Interpolating in the repulsion: masses 1, 1 and ∞ and charges −1, −0.9 and 1.2

In the 3D continuum (ħ = 1), three particles with masses 1, 1 and ∞ and charges −1, −0.9 and 1.2 have
H = p₁²/2 + p₂²/2 + 0.9/r₁₂ − 1.2/r₁₃ − 1.08/r₂₃.
E is the bottom of the spectrum, with particle 3 fixed, with no exchange symmetry imposed.

Final and intermediate bounds are rounded outwards (lower ones down, upper ones up), with their coefficients rounded in the safe direction. Gaps come from the printed bounds.

1. Bazley's bound. Without 0.9/r₁₂ the ground state is exp(−1.2r₁₃ − 1.08r₂₃), at −0.72 − 0.5832 = −1.3032, and the next level is 0.4374 higher. That alone gives E ≥ −1.3032. The bare ground state has ⟨r₁₂⟩ = 3/2.4 + 3/2.16 − (3·1.2² + 7·1.2·1.08 + 3·1.08²)/(2·2.28³) ≤ 1.927, so by Cauchy–Schwarz 0.9/r₁₂ is at least 0.9/1.927 times its projector. That lifts this one state and leaves the next level where it is.
E ≥ −1.3032 + min(0.9/1.927, 0.4374) = −0.8658. Let E(c) be the energy with c/r₁₂ as the repulsion. The same value −0.8658 already bounds E(0.843), since 0.4374·1.927 ≤ 0.843, so the rest of the repulsion has gone unused.

2. A coupling at which nothing binds. Below the threshold, the deeper atom's energy, E(c) would be an eigenvalue (HVZ theorem), with an eigenfunction ψ. Following Lieb, take the inner product of its equation with r₁₃ψ. The p₁² term is positive by Hardy's inequality, particle 2's atom minus E(c) is positive, and particle 1's attraction gives minus its coupling. Adding the same for r₂₃ψ, c⟨(r₁₃ + r₂₃)/r₁₂⟩ is less than the sum of the attractive couplings, and it is at least c by the triangle inequality. At c = 1.2 + 1.08 = 2.28 no eigenvalue can lie below the threshold, so E(2.28) = −0.72.

3. Chords. E(c) is an infimum of linear functions, so it lies above its chords. More is true: after the best dilation a state has √(−⟨H⟩) = (net attraction)/(2√(kinetic energy)), which is linear in c, so their supremum √(−E) is convex and lies below its chords.
On the chord from c = 0 to 2.28, E = E(0.9) gives the far end the weight 0.9/2.28 = 15/38:
E ≥ −(23/38)·1.3032 − (15/38)·0.72 ≥ −1.0730,
E ≥ −((23/38)·√1.3032 + (15/38)·√0.72)² ≥ −1.0525.
On the chord from c = 0.843 to 2.28, E = E(0.9) gives the far end the weight (0.9 − 0.843)/(2.28 − 0.843) = 19/479:
E ≥ −(460/479)·0.8658 − (19/479)·0.72 ≥ −0.8601,
E ≥ −((460/479)·√0.8658 + (19/479)·√0.72)² ≥ −0.8598.

4. A trial state. Any state's mean energy bounds E from above. Put r₁₂ = x + y, r₁₃ = x + z, r₂₃ = y + z, with volume r₁₂r₁₃r₂₃ dx dy dz. For the weight exp(−αx − βy − γz), let Π = αβγ. In units of 1/Π³, the overlap (the integral of 1) is 2(α + β + γ)(αβ + αγ + βγ) − 4Π, and the integral of 1/r₁₂ is 2α²β² + (α + β + γ)Π. By parts, ψ = e^(−F) has ⟨p²⟩ = ⟨∇²F⟩/2. Between two exponentials with exponents a, b and a′, b′ at a particle, its p² gives (a + b)(a′ + b′) − (ab′ + a′b)(1 − cos θ), with θ the angle there, and the integral of 1 − cos θ₁ is 4α²(β + γ). Take ψ = φ + 0.8χ, with φ = exp(2r₁₂ − 7r₁₃ − 10r₂₃) and χ = exp(r₁₂ − 10r₁₃ − 4r₂₃).
φ² has (α, β, γ) = (10, 16, 34), Π = 5440 and overlap 2·60·1044 − 4·5440 = 103520. 1/r₁₂ gives 2·160² + 326400 = 377600, 1/r₁₃ gives 2·340² + 326400 = 557600 and 1/r₂₃ gives 2·544² + 326400 = 918272.
Then p₁² gives −2·377600 + 7·557600 = 3148000 and p₂² gives −2·377600 + 10·918272 = 8427520. The kinetic energy is (1/2)·3148000 + (1/2)·8427520 = 5787760 and the net attraction is −0.9·377600 + 1.2·557600 + 1.08·918272 = 1321013.76.
φχ has (α, β, γ) = (14, 11, 31), Π = 4774 and overlap 2·56·929 − 4·4774 = 84952. 1/r₁₂ gives 2·154² + 267344 = 314776, 1/r₁₃ gives 2·434² + 267344 = 644056 and 1/r₂₃ gives 2·341² + 267344 = 499906. The three 1 − cos θ give 32928, 21780 and 96100.
Then p₁² gives 45·84952 + 27·32928 = 4711896 and p₂² gives 24·84952 + 18·21780 = 2430888. The kinetic energy is (1/2)·4711896 + (1/2)·2430888 = 3571392 and the net attraction is −0.9·314776 + 1.2·644056 + 1.08·499906 = 1029467.28.
χ² has (α, β, γ) = (18, 6, 28), Π = 3024 and overlap 2·52·780 − 4·3024 = 69024. 1/r₁₂ gives 2·108² + 157248 = 180576, 1/r₁₃ gives 2·504² + 157248 = 665280 and 1/r₂₃ gives 2·168² + 157248 = 213696.
Then p₁² gives −180576 + 10·665280 = 6472224 and p₂² gives −180576 + 4·213696 = 674208. The kinetic energy is (1/2)·6472224 + (1/2)·674208 = 3573216 and the net attraction is −0.9·180576 + 1.2·665280 + 1.08·213696 = 866609.28.
Relative to φ², the other two have the weights 1.6·(2720/2387)³ ≈ 2.367388 and 0.64·(340/189)³ ≈ 3.725901. The sums are about 561811 for the norm, 27556100 for the kinetic energy and 6987060 for the attraction.
Multiplying the exponents by λ gives ⟨H⟩ ≤ 49.049λ² − 12.436λ. At λ ≈ 0.1268, E ≤ −12.436²/(4·49.049) ≤ −0.7882.

Result: −0.8598 ≤ E ≤ −0.7882. Relative to the threshold's magnitude, 0.72, the gaps are 71.5% (no repulsion), 10.8% (Bazley), 39.6% (chord from 0), 36.7% (its square-root form), 10.0% (chord from 0.843) and 9.9% (square-root chord from 0.843). A large basis gives −0.7919 (uncertified), 0.0679 above the lower bound and 0.0037 below the upper. The last particle's binding energy is between 0.0682 and 0.1398.

Second case. Three particles with masses 1, 1 and ∞ and charges −1, −0.8 and 1.2 have
H = p₁²/2 + p₂²/2 + 0.8/r₁₂ − 1.2/r₁₃ − 0.96/r₂₃.

1. Bazley's bound. Without 0.8/r₁₂ the ground state is exp(−1.2r₁₃ − 0.96r₂₃), at −0.72 − 0.4608 = −1.1808, and the next level is 0.3456 higher. That alone gives E ≥ −1.1808. The bare ground state has ⟨r₁₂⟩ = 3/2.4 + 3/1.92 − (3·1.2² + 7·1.2·0.96 + 3·0.96²)/(2·2.16³) ≤ 2.061, so by Cauchy–Schwarz 0.8/r₁₂ is at least 0.8/2.061 times its projector.
E ≥ −1.1808 + min(0.8/2.061, 0.3456) = −0.8352. The same value −0.8352 already bounds E(0.713), since 0.3456·2.061 ≤ 0.713, so the rest of the repulsion has gone unused.

2. A coupling at which nothing binds. At c = 1.2 + 0.96 = 2.16 no eigenvalue can lie below the threshold, so E(2.16) = −0.72.

3. Chords.
On the chord from c = 0 to 2.16, E = E(0.8) gives the far end the weight 0.8/2.16 = 10/27:
E ≥ −(17/27)·1.1808 − (10/27)·0.72 = −1894/1875 ≥ −1.0102,
E ≥ −((17/27)·√1.1808 + (10/27)·√0.72)² ≥ −0.9970.
On the chord from c = 0.713 to 2.16, E = E(0.8) gives the far end the weight (0.8 − 0.713)/(2.16 − 0.713) = 87/1447:
E ≥ −(1360/1447)·0.8352 − (87/1447)·0.72 ≥ −0.8283,
E ≥ −((1360/1447)·√0.8352 + (87/1447)·√0.72)² ≥ −0.8281.

4. A trial state. Take ψ = φ + 2χ/3, with φ = exp(2r₁₂ − 7r₁₃ − 7r₂₃) and χ = exp(−8r₁₃ − 2r₂₃).
φ² has (α, β, γ) = (10, 10, 28), Π = 2800 and overlap 2·48·660 − 4·2800 = 52160. 1/r₁₂ gives 2·100² + 134400 = 154400, 1/r₁₃ gives 2·280² + 134400 = 291200 and 1/r₂₃ gives 2·280² + 134400 = 291200.
Then p₁² gives −2·154400 + 7·291200 = 1729600 and p₂² gives −2·154400 + 7·291200 = 1729600. The kinetic energy is (1/2)·1729600 + (1/2)·1729600 = 1729600 and the net attraction is −0.8·154400 + 1.2·291200 + 0.96·291200 = 505472.
φχ has (α, β, γ) = (13, 7, 24), Π = 2184 and overlap 2·44·571 − 4·2184 = 41512. 1/r₁₂ gives 2·91² + 96096 = 112658, 1/r₁₃ gives 2·312² + 96096 = 290784 and 1/r₂₃ gives 2·168² + 96096 = 152544. The three 1 − cos θ give 20956, 7252 and 46080.
Then p₁² gives 40·41512 + 16·20956 = 1995776 and p₂² gives 10·41512 + 4·7252 = 444128. The kinetic energy is (1/2)·1995776 + (1/2)·444128 = 1219952 and the net attraction is −0.8·112658 + 1.2·290784 + 0.96·152544 = 405256.64.
χ² has (α, β, γ) = (16, 4, 20), Π = 1280 and overlap 2·40·464 − 4·1280 = 32000. 1/r₁₂ gives 2·64² + 51200 = 59392, 1/r₁₃ gives 2·320² + 51200 = 256000 and 1/r₂₃ gives 2·80² + 51200 = 64000.
Then p₁² gives 8·256000 = 2048000 and p₂² gives 2·64000 = 128000. The kinetic energy is (1/2)·2048000 + (1/2)·128000 = 1088000 and the net attraction is −0.8·59392 + 1.2·256000 + 0.96·64000 = 321126.4.
Relative to φ², the other two have the weights (4/3)·(50/39)³ ≈ 2.809668 and (4/9)·(35/16)³ ≈ 4.652235. The sums are about 317666 for the norm, 10218900 for the kinetic energy and 3138060 for the attraction.
Multiplying the exponents by λ gives ⟨H⟩ ≤ 32.169λ² − 9.8784λ. At λ ≈ 0.1535, E ≤ −9.8784²/(4·32.169) ≤ −0.7583.

Result: −0.8281 ≤ E ≤ −0.7583. Relative to the threshold's magnitude, 0.72, the gaps are 58.7% (no repulsion), 10.7% (Bazley), 35.0% (chord from 0), 33.2% (its square-root form), 9.7% (chord from 0.713) and 9.7% (square-root chord from 0.713). A large basis gives −0.7604 (uncertified). The last particle's binding energy is between 0.0383 and 0.1081.